Certified correlations of the spin-½ Heisenberg chain with pendant triangles

Each cell n ∈ ℤ has spins aₙ, bₙ and cₙ of length ½ (ħ = 1), and

H = Σₙ [aₙ·aₙ₊₁ + 0.5 (aₙ·bₙ + aₙ·cₙ) + 0.25 bₙ·cₙ].

Bound the mean of O = cₙ·aₙ₊₁, averaged over n, in every ground state, and then other correlations.

Bounds, including those on probabilities, are rounded outwards (lower ones down, upper ones up). Widths and probabilities come from the printed bounds.

The spectrum of O runs from −0.75 to 0.25. A matrix-product state of bond dimension χ = 48 has energy at most U = −0.6452 per cell. A ground state of H is a trial state for H + tΣₙO, so if that operator's energy is at least L(t), then t⟨O⟩ ≥ L(t) − U.

For t = 1, that operator is the sum of the translates of

K = a₁·a₂ + 0.5 a₂·b₂ + 0.5 a₁·c₁ + 0.25 b₁·c₁ + c₁·a₂.

The sectors of K begin at −1.0871 for total spin ½, −0.914 for 3/2 and 0.8125 for 5/2. So ⟨O⟩ ≥ (−1.088 + 0.6452)/1 ≥ −0.443.

Averaged over translations, any state's density matrix on the consecutive sites a₁, b₁, c₁, a₂, b₂, c₂, a₃, b₃, c₃, a₄, b₄ (written a₁…b₄) has equal marginals on its first and last eight spins. Minimizing the energy over all such matrices, at round values of t picked with hindsight from the optimization below, gives:

t | L(t) | ⟨O⟩
−10 | −3.134 | ≤ 0.249
−5 | −1.888 | ≤ 0.249
−2 | −1.144 | ≤ 0.250
0.2 | −0.6950 | ≥ −0.249
0.5 | −0.743 | ≥ −0.196
1 | −0.943 | ≥ −0.298

With t optimized for each side, and shown rounded, the interval closes as follows. Each row rests on separate certificates, which are not printed. At infinite t, H drops out, which leaves a bound on O alone, such as an end of its spectrum. Widths are fractions of the operator's spectral range.

best cluster tried of each length, by L(0) | L(0) | best t (lower, upper) | ⟨O⟩ | width | time
a₁…a₂ | −0.938 | 1.08, −∞ | −0.618 to 0.25 | 87% | 0.05 s
a₁…b₂ | −0.938 | 1.18, −∞ | −0.435 to 0.25 | 69% | 0.05 s
a₁…c₂ | −0.938 | 1.18, −∞ | −0.435 to 0.25 | 69% | 0.08 s
a₁…a₃ | −0.688 | 0.37, −∞ | −0.221 to 0.25 | 47% | 0.1 s
a₁…b₃ | −0.688 | 0.369, −∞ | −0.215 to 0.25 | 47% | 0.2 s
a₁…c₃ | −0.688 | 0.3774, −∞ | −0.212 to 0.25 | 46% | 0.2 s
a₁…a₄ | −0.688 | 0.403, −4.1 | −0.196 to 0.249 | 45% | 1 s
a₁…b₄ | −0.688 | 0.407, −3.7 | −0.189 to 0.249 | 44% | 3 s

Without any U, a₁…b₄ allows −0.75 to 0.25; with U = −0.437 (χ = 1), −0.506 to 0.25; with U = −0.629 (χ = 2), −0.226 to 0.25; with U = −0.6376 (χ = 4), −0.207 to 0.25.

The same method bounds other means. The last two columns, from the density matrix that gives L(0) and from the trial state, are uncertified.

operator | spectral range | proved on a₁…b₄ | width | at L(0) | trial state
aₙ·aₙ₊₁ | 1 | −0.501 to −0.275 | 23% | −0.500 | −0.330
aₙ·bₙ | 1 | −0.488 to 0.166 | 65% | 0.000 | −0.378
bₙ·cₙ | 1 | −0.75 to 0.25 | 100% | −0.750 | 0.250
cₙ·aₙ₊₁ | 1 | −0.189 to 0.249 | 44% | 0.000 | 0.215
cₙ·bₙ₊₁ | 1 | −0.657 to 0.238 | 90% | 0.000 | −0.296
bₙ·bₙ₊₁ | 1 | −0.486 to 0.244 | 73% | 0.000 | −0.296
cₙ·aₙ₊₂ | 1 | −0.308 to 0.146 | 45% | 0.000 | −0.171
cₙ·bₙ₊₂ | 1 | −0.443 to 0.25 | 69% | 0.000 | 0.201
aₙ·aₙ₊₂ | 1 | 0.107 to 0.25 | 14% | 0.250 | 0.154

These averages over n have consequences. The spins aₙ and aₙ₊₁ are entangled for at least some n, as −0.275 < −0.25, the limit for separable states, and form a singlet with mean probability 52.5 to 75.1%. The signs of ⟨aₙ·bₙ⟩, ⟨bₙ·cₙ⟩, ⟨cₙ·aₙ₊₁⟩, ⟨cₙ·bₙ₊₁⟩, ⟨bₙ·bₙ₊₁⟩, ⟨cₙ·aₙ₊₂⟩ and ⟨cₙ·bₙ₊₂⟩ stay open.